Order of two Bloch levels at M in a tetragonal lattice with space group P4/nbm

A particle in the infinite continuum has H = −∇² + V, with

V = −0.6 C₁ − 0.4 C₂
C₁ = cos z
C₂ = sin 2x cos y sin z − cos x sin 2y sin z

The coordinates are the phases bᵢ·r of the cell's reciprocal basis, so ∇² = ∂x² + ∂y² + 0.75∂z², with energies in units of ħ²b₁²/2m. Reciprocal vectors G = (h, j, l) have integer entries, and |G|² = h² + j² + 0.75l².

At Bloch vector k = (1/2, 1/2, 0), sector A is even under (x, y, z) → (y + π, −x, −z), and odd under (y + π, x + π, z). Sector B is even under (y, x, −z), and odd under (−y, −x, z) and (y + π, x + π, z). Bound their lowest levels, E_A and E_B, and Δ = E_B − E_A.

Bounds are rounded outwards (lower ones down, upper ones up). Percentages, and bounds on Δ for this V, come from the printed numbers.

Term by term V ≥ −(0.6×1 + 0.4×2) = −1.4, and subdividing the cell proves V ≥ v = −0.86.

Sector A has symmetrized waves of kinetic energy 0.5, 1.25, 1.25, …, of which eleven are needed.

function | kinetic energy t | mean square
f₁ = cos(x/2 + y/2) + sin(x/2 − y/2) | 0.5 | 1
f₂ = cos(x/2 + y/2) cos z + sin(x/2 − y/2) cos z | 1.25 | 1/2
f₃ = [sin(3x/2 + y/2) + cos(3x/2 − y/2) − sin(x/2 + 3y/2) + cos(x/2 − 3y/2)] sin z | 3.25 | 1
f₄ = cos(x/2 + y/2) cos 2z + sin(x/2 − y/2) cos 2z | 3.5 | 1/2
f₅ = cos(3x/2 + 3y/2) sin z + sin(3x/2 − 3y/2) sin z | 5.25 | 1/2
f₆ = [sin(3x/2 + y/2) + cos(3x/2 − y/2) − sin(x/2 + 3y/2) + cos(x/2 − 3y/2)] sin 2z | 5.5 | 1
f₇ = [cos(5x/2 + y/2) − sin(5x/2 − y/2) + cos(x/2 + 5y/2) − sin(x/2 − 5y/2)] sin z | 7.25 | 1
f₈ = cos(3x/2 + 3y/2) sin 2z + sin(3x/2 − 3y/2) sin 2z | 7.5 | 1/2
f₉ = [sin(5x/2 + 3y/2) − cos(5x/2 − 3y/2) − sin(3x/2 + 5y/2) − cos(3x/2 − 5y/2)] sin z | 9.25 | 1
f₁₀ = [cos(5x/2 + y/2) − sin(5x/2 − y/2) + cos(x/2 + 5y/2) − sin(x/2 − 5y/2)] sin 2z | 9.5 | 1
f₁₁ = [sin(5x/2 + 3y/2) − cos(5x/2 − 3y/2) − sin(3x/2 + 5y/2) − cos(3x/2 − 5y/2)] sin 2z | 11.5 | 1

C₁f₁ = f₂
C₂f₁ = (1/4) f₃ + (1/2) f₅ − (1/4) f₇ + (1/4) f₉
Vf₁ = −0.6 f₂ − 0.1 f₃ − 0.2 f₅ + 0.1 f₇ − 0.1 f₉
C₁f₂ = (1/2) f₁ + (1/2) f₄
C₂f₂ = (1/8) f₆ + (1/4) f₈ − (1/8) f₁₀ + (1/8) f₁₁
Vf₂ = −0.3 f₁ − 0.3 f₄ − 0.05 f₆ − 0.1 f₈ + 0.05 f₁₀ − 0.05 f₁₁

So f₁ has energy θ = 0.5, and squared couplings (after normalization) w₂ = 0.6²/2 = 0.18, w₃ = 0.1² = 0.01, w₅ = 0.2²/2 = 0.02, w₇ = 0.1² = 0.01 and w₉ = 0.1² = 0.01. Orthogonal to f₁ and f₂, H ≥ t + v ≥ 1.25 − 0.86 = 0.39. So E = 0.291 is a lower bound if the Schur complement of H − E on f₁ and f₂ is nonnegative. Each other function lowers that by at most the product of its couplings over t + v − E, which leaves [[a, b], [b, c]], with
a = 0.209 − 0.01/2.099 − 0.02/4.099 − 0.01/6.099 − 0.01/8.099 ≥ 0.1964
c = 0.4795 − 0.045/2.349 − 0.0025/4.349 − 0.005/6.349 − 0.0025/8.349 − 0.0025/10.349 ≥ 0.4584
b = −0.3
As a > 0 and ac ≥ b², E_A ≥ 0.291. From above, f₁ + u f₂ has energy (0.5 − 0.6 u + 0.625 u²)/(1 + 0.5 u²), and u = 0.64 gives E_A ≤ 0.309.

Sector B starts at t = 0.5, 1.25, 2.5, …, of which nine are needed.

function | t | mean square
g₁ = sin(x/2 + y/2) | 0.5 | 1/2
g₂ = sin(x/2 + y/2) cos z | 1.25 | 1/4
g₃ = cos(3x/2 + y/2) sin z − cos(x/2 + 3y/2) sin z | 3.25 | 1/2
g₄ = sin(x/2 + y/2) cos 2z | 3.5 | 1/4
g₅ = cos(3x/2 + y/2) sin 2z − cos(x/2 + 3y/2) sin 2z | 5.5 | 1/2
g₆ = cos(5x/2 − y/2) sin z − cos(x/2 − 5y/2) sin z | 7.25 | 1/2
g₇ = cos(5x/2 + 3y/2) sin z − cos(3x/2 + 5y/2) sin z | 9.25 | 1/2
g₈ = cos(5x/2 − y/2) sin 2z − cos(x/2 − 5y/2) sin 2z | 9.5 | 1/2
g₉ = cos(5x/2 + 3y/2) sin 2z − cos(3x/2 + 5y/2) sin 2z | 11.5 | 1/2

C₁g₁ = g₂
C₂g₁ = (1/4) g₃ − (1/4) g₆ − (1/4) g₇
Vg₁ = −0.6 g₂ − 0.1 g₃ + 0.1 g₆ + 0.1 g₇
C₁g₂ = (1/2) g₁ + (1/2) g₄
C₂g₂ = (1/8) g₅ − (1/8) g₈ − (1/8) g₉
Vg₂ = −0.3 g₁ − 0.3 g₄ − 0.05 g₅ + 0.05 g₈ + 0.05 g₉

Here θ = 0.5, and w₂ = 0.6²/2 = 0.18, w₃ = 0.1² = 0.01, w₆ = 0.1² = 0.01 and w₇ = 0.1² = 0.01. Keeping g₁ and g₂, with E = 0.295 below 2.5 − 0.86:
a = 0.205 − 0.01/2.095 − 0.01/6.095 − 0.01/8.095 ≥ 0.1973
c = 0.4775 − 0.045/2.345 − 0.0025/4.345 − 0.0025/8.345 − 0.0025/10.345 ≥ 0.4571
b = −0.3
As a > 0 and ac ≥ b², E_B ≥ 0.295. From above, g₁ + u g₂ has energy (0.5 − 0.6 u + 0.625 u²)/(1 + 0.5 u²), and u = 0.64 gives E_B ≤ 0.309.

So far −0.014 ≤ Δ ≤ 0.018, which leaves the order open. Now let P project on a sector's n functions of least kinetic energy, listed above or not. Ritz's upper bound ignores the rest. Schur's lower bound keeps the couplings to them, but lowers V to −0.86 among them. Aronszajn's lowers W = V + 0.86 ≥ 0 to WP(PWP)⁻¹PW, and also bounds the second level, which Temple's inequality needs.

sector | n | Ritz (upper) | Schur | Aronszajn | Temple | (upper − best lower)/splitting | time
A | 1 | 0.50 | 0.01 | 0.12 | no bound | 1.1×10⁴% | 4 ms
A | 3 | 0.309 | 0.291 | 0.292 | 0.237 | 492% | 3 ms
A | 8 | 0.3013 | 0.2944 | 0.2945 | 0.2604 | 197% | 5 ms
A | 18 | 0.2968 | 0.2951 | 0.2951 | 0.2829 | 49% | 8 ms
A | 41 | 0.2952993 | 0.2952956 | 0.2952956 | 0.2952329 | 0.11% | 12 ms
A | 96 | 0.29529588 | 0.29529580 | 0.29529580 | 0.29529380 | 0.0023% | 28 ms
B | 1 | 0.50 | 0.01 | 0.12 | 0.04 | 1.1×10⁴% | 4 ms
B | 3 | 0.309 | 0.295 | 0.296 | 0.269 | 376% | 5 ms
B | 7 | 0.3013 | 0.2984 | 0.2985 | 0.2840 | 81% | 5 ms
B | 16 | 0.2999 | 0.2986 | 0.2986 | 0.2909 | 38% | 5 ms
B | 36 | 0.2987556 | 0.2987532 | 0.2987532 | 0.2987228 | 0.069% | 10 ms
B | 81 | 0.29875345 | 0.29875337 | 0.29875337 | 0.29875177 | 0.0023% | 19 ms

Hence 0.00345749 ≤ Δ ≤ 0.00345765, and A is lower. Among all the levels at this k (uncertified), E_A is shared by bands 1 and 2 and E_B is shared by bands 3 and 4.

First-order perturbation theory gives Δ = 0, missing the splitting. Second order gives 0.5 − 0.18/0.75 − 0.01/2.75 − 0.02/4.75 − 0.01/6.75 − 0.01/8.75 ≈ 0.24953 for A, which is provably too low, by about 1324% of |Δ|. For B it gives 0.5 − 0.18/0.75 − 0.01/2.75 − 0.01/6.75 − 0.01/8.75 ≈ 0.25374, which is provably too low, by about 1302% of |Δ|.

With λV in place of V, the two unrounded second-order sums predict Δ ≈ 0.004211 λ².

λ | predicted | certified Δ
−1 | 0.00421 | [0.00345, 0.00346]
0.25 | 0.000263 | [0.000258, 0.000259]
0.5 | 0.00105 | [0.000984, 0.000985]
1 | 0.00421 | [0.00345, 0.00346]
2 | 0.0168 | [0.0109, 0.0110]
4 | 0.0674 | [0.0317, 0.0318]